Inversion of the dibromochloromethyl radical with a breathing coordinate

In the dibromochloromethyl radical (SMILES Cl[C](Br)Br), let x be the part of the nuclei's displacement that changes sign when the pyramid at C inverts, and y the accompanying part that does not, in mass-weighted units of 1.43 and 0.258 √u Å. In cm⁻¹, on the whole plane,

H = −8.21 ∂²/∂x² − 253 ∂²/∂y² + V(x) + 135(y − x²)², V = −1198x² + 1092x⁴.

The surface was fitted to B3LYP/def2-TZVPP energies near the valley, for |x| ≤ 1.25 (rms error 40 cm⁻¹); the rounded numbers define H. With other modes frozen and an approximate barrier, its splittings can be far from the molecule's. Bound the lowest levels that are even and odd in x, E₀ and E₁, and δ = E₁ − E₀. All claims are about this model, not about experiment.

Bounds, including intermediate ones, derived ones and any figure marked "at least", are rounded outwards (lower ones down, upper ones up). Percentages and values of δ come from the printed numbers.

The valley y = x² has minima of −328.6 at x = ±0.741. At each x, the motion in y is an oscillator with ground energy √(253·135) ≥ 184.810. Replacing it by that number lowers H (Brattsev and Epstein's form of the Born–Oppenheimer bound). The remaining −8.21 d²/dx² + V has certified levels above −198.627 and −195.563, so E₀ and E₁ are at least −13.817 and −10.753.

The same oscillator state, f(x)exp(−a(y − x²)²/2) with a = √(135/253), gives Born and Huang's upper bounds. Its dependence on x adds 2·8.21·ax² ≤ 12x² to V, and the levels are at most −8.208 and −4.900. Holding the Gaussian at y = 0.46 instead turns V into 28.566 − 1322.2x² + 1227x⁴, and gives −5.704 and −3.003.

For a convergent lower bound, set aside 0.5 of the spring as a fixed oscillator:

135(y − x²)² = 67.5(y − 0.46)² + 67.5S² − (67.5/0.5)(x² − 0.46)², S = y − 0.46 − (x² − 0.46)/0.5.

V plus the negative term is about −3129.246 + 2371.4x² + 957(x² − 1.8)². So H is two oscillators, with quanta 279.06 and 261.36, plus squares. Bazley and Fox's S² ≥ SPS, with P the projector on products of N states in x, of one parity, and L in y, and the like for the other square, leaves a finite matrix. The upper ends are Ritz values in (N + 1) × (L + 1) states. Past 8 × 6, each row is the tightest on E₀ of three sizes tried.

N × L | E₀ | E₁ | δ | time
3 × 2 | [−1188, 25] | [−910, 13] | [−935, 1201] | 30 ms
4 × 3 | [−634, −2] | [−360, −4] | [−358, 630] | 30 ms
6 × 4 | [−11.26, −10.53] | [−7.95, −7.42] | [2.5, 3.9] | 30 ms
8 × 6 | [−10.590, −10.576] | [−7.4699, −7.4610] | [3.106, 3.129] | 40 ms
11 × 8 | [−10.57861, −10.57832] | [−7.46243, −7.46216] | [3.11589, 3.11645] | 60 ms

This passes the adiabatic lower bound at 6 × 4. Relative to the zero-point energy 318, that bound is off by 1.0%, Born and Huang's by 0.75% and the fixed Gaussian's by 1.5%. For this model of the dibromochloromethyl radical, the best bounds above give 3.11589 ≤ δ ≤ 3.11645. Differences of one-sided bounds are not bounds: the valley alone gives δ ≈ 3.064 (too low), Born and Huang's state gives δ ≈ 3.308 (too high) and the fixed Gaussian gives δ ≈ 2.701 (too low). E₀ lies below the saddle's energy plus the zero-point energy in y, by at least 190.

Gaps and ratios use the printed bounds unless stated. Intermediate decimals and uncertified values are each rounded from full precision.